Is Seidl's plan optimal for four particles with a Lorentzian repulsion?

On a continuous line, the unit cells from x = 0 to 12 have constant densities ρ = A 0.5, B 0.4, C 0.3, D 0.3, E 0.5, F 0.2, G 0.3, H 0.3, J 0.3, K 0.2, L 0.2, M 0.5. Pairs at distance d repel with w = 9/(d² + 9). V is the least mean repulsion of any plan, a joint distribution of the 4 positions with density ρ.

Bounds on V are rounded outwards (lower ones down, upper ones up), and percentages come from the printed numbers. Numbers after “at least” are rounded down, and those after “within” up, as is the constant κ.

With ∫xρ = 22.5 and ∫x²ρ ≈ 180.53, the mean d² of a pair is at most (2/3)(180.53 − 506.25/4) ≈ 36.0, which would need a fixed centre of mass. As w is falling and convex in d², V ≥ 1.200.

The running totals of ρ are 0.5, 0.9, 1.2, 1.5, 2, 2.2, 2.5, 2.8, 3.1, 3.3, 3.5, 4. Seidl's plan puts particles where they reach t, t + 1, t + 2 and t + 3, for t uniform in (0, 1), moving linearly through
t | positions | repulsion, at the unrounded positions
0 | 0, 2.33, 5, 8.67 | 2.138
0.1 | 0.2, 2.67, 5.5, 9 | 2.079
0.2 | 0.4, 3, 6, 9.5 | 1.991
0.3 | 0.6, 3.33, 6.33, 10 | 1.923
0.5 | 1, 4, 7, 11 | 1.798
0.8 | 1.75, 4.6, 8, 11.6 | 1.801
0.9 | 2, 4.8, 8.33, 11.8 | 1.806
1 | 2.33, 5, 8.67, 12 | 1.833
Integrating over t gives V ≤ 1.88326. The plan would be optimal if w were convex in d, but w is concave below d ≈ 1.73. The tangent at d = 3 stays under w down to 0, and using it on that stretch makes w convex and gives V ≥ 1.88068. The two differ because neighbours come within 2.34.

A plan on cell centres becomes a continuous one, with the same distances, when all particles slide together across their cells. This one gives V ≤ 1.911:
probability | cells | d | repulsion, rounded
0.1 | ACFJ | 2, 5, 8, 3, 6, 3 | 0.692 + 0.265 + 0.123 + 0.500 + 0.200 + 0.500 = 2.280
0.1 | ACFK | 2, 5, 9, 3, 7, 4 | 0.692 + 0.265 + 0.100 + 0.500 + 0.155 + 0.360 = 2.072
0.1 | ADGK | 3, 6, 9, 3, 6, 3 | 0.500 + 0.200 + 0.100 + 0.500 + 0.200 + 0.500 = 2.000
0.2 | ADGL | 3, 6, 10, 3, 7, 4 | 0.500 + 0.200 + 0.083 + 0.500 + 0.155 + 0.360 = 1.798
0.3 | BEHM | 3, 6, 10, 3, 7, 4 | 0.500 + 0.200 + 0.083 + 0.500 + 0.155 + 0.360 = 1.798
0.1 | BEJM | 3, 7, 10, 4, 7, 3 | 0.500 + 0.155 + 0.083 + 0.360 + 0.155 + 0.500 = 1.753
0.1 | CEJM | 2, 6, 9, 4, 7, 3 | 0.692 + 0.200 + 0.100 + 0.360 + 0.155 + 0.500 = 2.007

For a lower bound, take any plan and round each coordinate up or down at random, independently and without bias, to a mesh of spacing h. That adds a variance of h²/6 on average, so if w″ ≤ κ the repulsion rises by at most κh²/6 for each pair, or κh² in all. Here w″ peaks at d² = 9, and κ = 0.0556 suffices. Whatever the plan, each cell's weight goes equally to its ends, giving node occupations m. So for any potential u on the nodes, the rounded plan costs at least the mesh bound, Σmu + min(repulsion − Σu), minimized over all their configurations. For h = 1, with an optimal u rounded:
x = 0, 1, 2, 3, 4, 5, 6, 7, 8, 9, 10, 11, 12: m = 0.25, 0.45, 0.35, 0.3, 0.4, 0.35, 0.25, 0.3, 0.3, 0.25, 0.2, 0.35, 0.25; u = 0.319, 0.594, 0.848, 0.893, 0.938, 0.93, 0.813, 0.696, 0.652, 0.607, 0.405, 0.202, 0
Rounded down, Σmu is 2.5235 and the minimum is −0.6331, with particles at 1, 4, 8 and 11.

Finer meshes, with upper bounds from sliding plans across cells of side h (the best of which stands for V in gap/V), give
h | nodes | mesh bound | κh², rounded up | V ≥ | V ≤ | gap/V | time
1 | 13 | 1.890 | 0.056 | 1.834 | 1.911 | 4.1% | 0.02 s
1/2 | 25 | 1.8845 | 0.0139 | 1.8706 | 1.8907 | 1.1% | 0.03 s
1/4 | 49 | 1.8836 | 0.0035 | 1.8801 | 1.8851 | 0.27% | 0.3 s
1/8 | 97 | 1.88334 | 0.00087 | 1.88247 | 1.88372 | 0.066% | 3 s

The best of these bounds are 1.88247 ≤ V ≤ 1.88326, so Seidl's plan is within 0.042%, but not proved optimal. Changing the range in w = s/(d² + s), and taking the better of the mesh h = 1/8 and the bounds from Seidl's plan:
s | V ≥ | V ≤ | Seidl's plan | which is
1 | 0.3405 | 0.3406 | 0.3406 | optimal, as the tangent at d = 1 leaves w unchanged at all its distances
4 | 1.0928 | 1.0929 | 1.0929 | optimal, as the tangent at d = 2 leaves w unchanged at all its distances
25 | 3.1122 | 3.1129 | 3.1203 | too high by at least 0.23%
81 | 4.4266 | 4.4271 | 4.4689 | too high by at least 0.94%